A particle in a polyiamond of 27 triangles

·· ·· ·· ▲A ·· ▲B ▼C ▲D ▼E ··
▲F ▼G ▲H ▼I ▲J ▼K ▲L ▼M ▲N ▼O
▼P ▲Q ▼R ▲S ▼T ▲U ▼V ·· ·· ··
·· ▼W ·· ▼X ▲Y ▼Z ▲a ·· ·· ··

These equilateral triangles of side 1 are joined along their common edges. Bound the lowest eigenvalue λ₁ of the continuum −∇² with hard walls. Then enclose the next levels.

Bounds are rounded outwards (lower ones down, upper ones up), and the tabulated levels μ are rounded down. Gaps and ratios come from the printed bounds.

The area is 27√3/4, so Faber–Krahn gives λ₁ ≥ 1.554. Along the three lattice directions, chord lengths ℓ are at most (5, 4, 4) in J; (4, 4, 4) in T and U; (5, 4, 3) in I. Each chord costs at least π²/ℓ², |∇ψ|² is 2/3 of the three squared derivatives' sum, and no triangle, listed or not, has a smaller Σ1/ℓ² than the first, so λ₁ ≥ (2π²/3)(1/25 + 1/16 + 1/16) ≥ 1.085.

Crouzeix–Raviart functions are linear on each triangle and match only at edge midpoints. Their lowest level μ obeys μu = 16u − 4s, where s sums u over the other edges of an edge's two triangles. By Collatz–Wielandt, the largest s/u for any positive u on the 31 inner edges bounds μ from below:

edge | u | s | s/u ≤
AI | 43 | 67 + 81 = 148 | 3.442
BC | 18 | 46 + 17 = 63 | 3.500
BK | 46 | 18 + 81 + 62 = 161 | 3.500
CD | 17 | 18 + 13 + 28 = 59 | 3.471
DE | 13 | 17 + 28 = 45 | 3.462
DM | 28 | 17 + 13 + 45 + 23 = 98 | 3.500
FG | 16 | 12 + 43 = 55 | 3.438
FP | 12 | 16 + 26 = 42 | 3.500
GH | 43 | 16 + 67 + 68 = 151 | 3.512
HI | 67 | 43 + 43 + 68 + 81 = 235 | 3.508
HR | 68 | 43 + 67 + 55 + 74 = 239 | 3.515
IJ | 81 | 43 + 67 + 81 + 93 = 284 | 3.507
JK | 81 | 46 + 81 + 93 + 62 = 282 | 3.482
JT | 93 | 81 + 81 + 85 + 80 = 327 | 3.517
KL | 62 | 46 + 81 + 45 + 45 = 217 | 3.500
LM | 45 | 28 + 62 + 45 + 23 = 158 | 3.512
LV | 45 | 62 + 45 + 51 = 158 | 3.512
MN | 23 | 28 + 45 + 7 = 80 | 3.479
NO | 7 | 23 | 3.286
PQ | 26 | 12 + 55 + 24 = 91 | 3.500
QR | 55 | 68 + 26 + 24 + 74 = 192 | 3.491
QW | 24 | 26 + 55 = 81 | 3.375
RS | 74 | 68 + 55 + 85 + 52 = 260 | 3.514
ST | 85 | 93 + 74 + 52 + 80 = 299 | 3.518
SX | 52 | 74 + 85 + 23 = 182 | 3.500
TU | 80 | 93 + 85 + 51 + 52 = 281 | 3.513
UV | 51 | 45 + 80 + 52 = 177 | 3.471
UZ | 52 | 80 + 51 + 28 + 23 = 182 | 3.500
XY | 23 | 52 + 28 = 80 | 3.479
YZ | 28 | 52 + 23 + 23 = 98 | 3.500
Za | 23 | 52 + 28 = 80 | 3.479

So μ ≥ 16 − 4×299/85 = 164/85, from ST. Liu's bound 1/λ₁ ≤ 1/μ + (0.1893h)² allows for what such functions miss on triangles of side h. With h = 1 it gives λ₁ ≥ 1.804. From above, take a continuous piecewise linear ψ with these values on the lattice with h = 1/2, where dots lie on the wall:

                 ·       ·   ·   ·   ·   ·
               ·   ·   ·   4   4   2   ·
     ·   ·   ·   5   ·   8   8   5   ·   ·   ·
   ·   4   7  11  14  14  13   7   2   0   ·
 ·   3   8  13  18  20  17  10   ·   ·   ·
   ·   4   8  14  19  18  11   ·
     ·   3   ·  11  14  11   ·
       ·   ·   ·   6   7   4   ·
         ·       ·   ·   ·   ·   ·

With Σψ² = 3999 and Σψψ′ = 10041 over neighbouring pairs, λ₁ ≤ 32(11997 − 10041)/(11997 + 10041) ≤ 2.841. On finer meshes, the same two methods give:

h | edges | μ | lower | upper | gap/upper | time
1/2 | 143 | 2.3006 | 2.254 | 2.827 | 20% | 8 ms
1/4 | 610 | 2.4286 | 2.415 | 2.623 | 7.9% | 20 ms
1/8 | 2516 | 2.480 | 2.476 | 2.556 | 3.1% | 40 ms
1/16 | 10216 | 2.5009 | 2.500 | 2.532 | 1.3% | 0.5 s (also bounding λ₂ to λ₉)

The finest mesh also proves λ₂ ≥ ρ = 4.47. For a normalized trial state u of energy Λ < ρ and a field σ with div σ = −Λu, let η² = ∫|σ − ∇u|². Lehmann–Goerisch gives 1/λ₁ ≤ 1/Λ + ρη²/(Λ²(ρ − Λ)).

degree | triangles | η² | lower | upper Λ | gap/upper | time
2 | 108 | 0.058 | 2.42 | 2.557 | 5.4% | 10 ms
4 | 108 | 0.0146 | 2.491 | 2.525 | 1.3% | 20 ms
2 | 236, graded | 0.0082 | 2.504 | 2.523 | 0.75% | 10 ms
4 | 364, graded | 6.9×10⁻⁵ | 2.51544 | 2.515601 | 0.0064% | 40 ms

With λ₆ ≥ 11.4 and five trial states of degree 4, the matrix form of the same bound gives:

level | Liu, h = 1/16 | lower | upper | upper over λ₁'s
2 | 4.471 | 4.49219 | 4.49247 | 1.79
3 | 5.663 | 5.68078 | 5.68098 | 2.26
4 | 7.701 | 7.7466 | 7.7478 | 3.08
5 | 9.238 | 9.26849 | 9.26918 | 3.68